A one-dimensional mixture of three Bose gases and one Fermi gas with contact repulsion

Spinless particles fill an infinite line, with ħ = 1, total density 1 and pair potentials λc δ(x − x′). We bound the ground-state energy per particle, E, at λ = 0.05, 0.1, 1 and 2.

Species | Density | Mass | c with A | c with B | c with C | c with D
A (boson) | 0.4 | 1 | 8 | 3 | 3 | 4
B (boson) | 0.3 | 1 | 3 | 5 | 3 | 6
C (boson) | 0.1 | 1 | 3 | 3 | 6 | 2
D (fermion) | 0.2 | 1 | 4 | 6 | 2 | –

Bounds on E and e(γ) are rounded outwards (lower ones down, upper ones up). Gaps come from the printed numbers.

A Lieb–Liniger gas of density n, inverse mass μ and coupling g has the energy density μn³e(γ)/2, with γ = g/(μn). Here e rises from γ at weak coupling to π²/3, and is enclosed from its integral equation, at the unrounded γ. The lowest state of any symmetry is bosonic, so this is a lower bound for any set of species that share μ and g. Split H into such pieces, where the μ's of those that hold a species add to at most its 1/mass, and the g's of those that hold a pair to at most its λc. The pieces' energies add to a lower bound. Like fermions never meet, so their coupling counts as ∞.

λ | Piece | n | μ | g | γ | e(γ) ≥ | Energy
0.05 | ABCD | 1 | 0.27 | 0.1 | 0.370 | 0.2835 | 0.03827
0.05 | ABD | 0.9 | 0.12 | 0.05 | 0.463 | 0.3430 | 0.01500
0.05 | AC | 0.5 | 0.15 | 0.05 | 0.667 | 0.4640 | 0.00435
0.05 | AD | 0.6 | 0.076 | 0.05 | 1.10 | 0.6854 | 0.00563
0.05 | BC | 0.4 | 0.48 | 0.05 | 0.260 | 0.2083 | 0.00320
0.05 | BD | 0.5 | 0.074 | 0.05 | 1.35 | 0.8000 | 0.00370
0.05 | A | 0.4 | 0.384 | 0.15 | 0.977 | 0.6276 | 0.00771
0.05 | C | 0.1 | 0.1 | 0.1 | 10.0 | 2.310 | 0.00012
0.05 | D | 0.2 | 0.46 | ∞ | ∞ | 3.289 | 0.00605
So E ≥ 0.0840. Unused coupling: BD 0.1.
0.1 | ABCD | 1 | 0.38 | 0.2 | 0.526 | 0.3820 | 0.0726
0.1 | ABD | 0.9 | 0.16 | 0.1 | 0.694 | 0.4796 | 0.0280
0.1 | AC | 0.5 | 0.11 | 0.1 | 1.82 | 0.9853 | 0.0068
0.1 | AD | 0.6 | 0.1 | 0.1 | 1.67 | 0.9283 | 0.0100
0.1 | BC | 0.4 | 0.2 | 0.025 | 0.313 | 0.2446 | 0.0016
0.1 | BD | 0.5 | 0.26 | 0.175 | 1.35 | 0.7978 | 0.0130
0.1 | A | 0.4 | 0.25 | 0.3 | 3.00 | 1.352 | 0.0108
0.1 | C | 0.1 | 0.31 | 0.275 | 8.87 | 2.224 | 0.0003
0.1 | D | 0.2 | 0.1 | ∞ | ∞ | 3.289 | 0.0013
So E ≥ 0.144. Unused coupling: BC 0.075, BD 0.125.
1 | ABCD | 1 | 0.61 | 2 | 3.28 | 1.422 | 0.4337
1 | ABD | 0.9 | 0.24 | 1 | 4.63 | 1.705 | 0.1492
1 | AC | 0.5 | 0.068 | 1 | 29.4 | 2.886 | 0.0123
1 | AD | 0.6 | 0.0804 | 1 | 20.7 | 2.741 | 0.0238
1 | BC | 0.4 | 0.08 | 0.85 | 26.6 | 2.847 | 0.0073
1 | BD | 0.5 | 0.068 | 1.15 | 33.8 | 2.934 | 0.0125
1 | A | 0.4 | 0.0016 | 3 | 4690 | 3.287 | 0.0002
1 | C | 0.1 | 0.242 | 2.15 | 88.8 | 3.146 | 0.0004
1 | D | 0.2 | 0.0016 | ∞ | ∞ | 3.289 | 0.00002
So E ≥ 0.639. Unused coupling: BC 0.15, BD 1.85.
2 | ABCD | 1 | 0.72 | 4 | 5.56 | 1.855 | 0.6678
2 | ABD | 0.9 | 0.278 | 2 | 7.99 | 2.145 | 0.2174
2 | A | 0.4 | 0.002 | 10 | 12500 | 3.288 | 0.0002
2 | B | 0.3 | 0.002 | 4 | 6670 | 3.287 | 0.0001
2 | C | 0.1 | 0.28 | 8 | 286 | 3.244 | 0.0005
2 | D | 0.2 | 0.002 | ∞ | ∞ | 3.289 | 0.00003
So E ≥ 0.886. Unused coupling: AC 2, AD 2, BC 2, BD 6.

From above, a group of species shares one Lieb–Liniger wavefunction, with μ averaged over its particles and g over its pairs. Groups that overlap are independent, and add the mean field λc n n′ for each two of their species. Separate domains divide the line; n is then the density inside one, and its energy is weighted by its share.

λ | Group | Domain (share) | n | μ | g | γ | e(γ) ≤ | Energy
0.05 | A | 1 (1) | 0.4 | 1 | 0.4 | 1.00 | 0.6393 | 0.02046
0.05 | BC | 1 (1) | 0.4 | 1 | 0.215625 | 0.539 | 0.3898 | 0.01247
0.05 | D | 1 (1) | 0.2 | 1 | ∞ | ∞ | 3.290 | 0.01316
Mean field adds 0.06000, so E ≤ 0.1061.
0.1 | A | 1 (1) | 0.4 | 1 | 0.8 | 2.00 | 1.051 | 0.0336
0.1 | BC | 1 (1) | 0.4 | 1 | 0.43125 | 1.08 | 0.6769 | 0.0217
0.1 | D | 1 (1) | 0.2 | 1 | ∞ | ∞ | 3.290 | 0.0132
Mean field adds 0.1200, so E ≤ 0.189.
1 | AB | 1 (0.69) | 70/69 | 1 | 5 | 4.93 | 1.7571 | 0.6329
1 | C | 2 (0.31) | 10/31 | 1 | 6 | 18.6 | 2.6885 | 0.0140
1 | D | 2 (0.31) | 20/31 | 1 | ∞ | ∞ | 3.2899 | 0.1369
Mean field adds 0.1290, so E ≤ 0.913.
2 | ABC | 1 (0.77) | 80/77 | 1 | 293/32 | 8.81 | 2.220 | 0.9585
2 | D | 2 (0.23) | 20/23 | 1 | ∞ | ∞ | 3.290 | 0.2488
So E ≤ 1.208.

Method | λ = 0.05 | λ = 0.1 | λ = 1 | λ = 2
E ≥, pieces of one species (0.03 s per λ) | 0.0417 | 0.060 | 0.137 | 0.149
E ≥, pieces of up to two species (0.1 s) | 0.0707 | 0.116 | 0.393 | 0.466
E ≥, pieces of up to three species (0.2 s) | 0.0831 | 0.142 | 0.577 | 0.749
E ≥, pieces of up to four species (0.2 s) | 0.0840 | 0.144 | 0.639 | 0.886
E ≤, all independent | 0.1063 | 0.190 | 1.428 | 2.730
E ≤, one group | 1.6450 | 1.645 | 1.645 | 1.645
E ≤, all apart | 0.2193 | 0.337 | 1.083 | 1.305
E ≤, best grouping | 0.1061 | 0.189 | 0.913 | 1.208
best gap/upper bound | 21% | 24% | 30% | 27%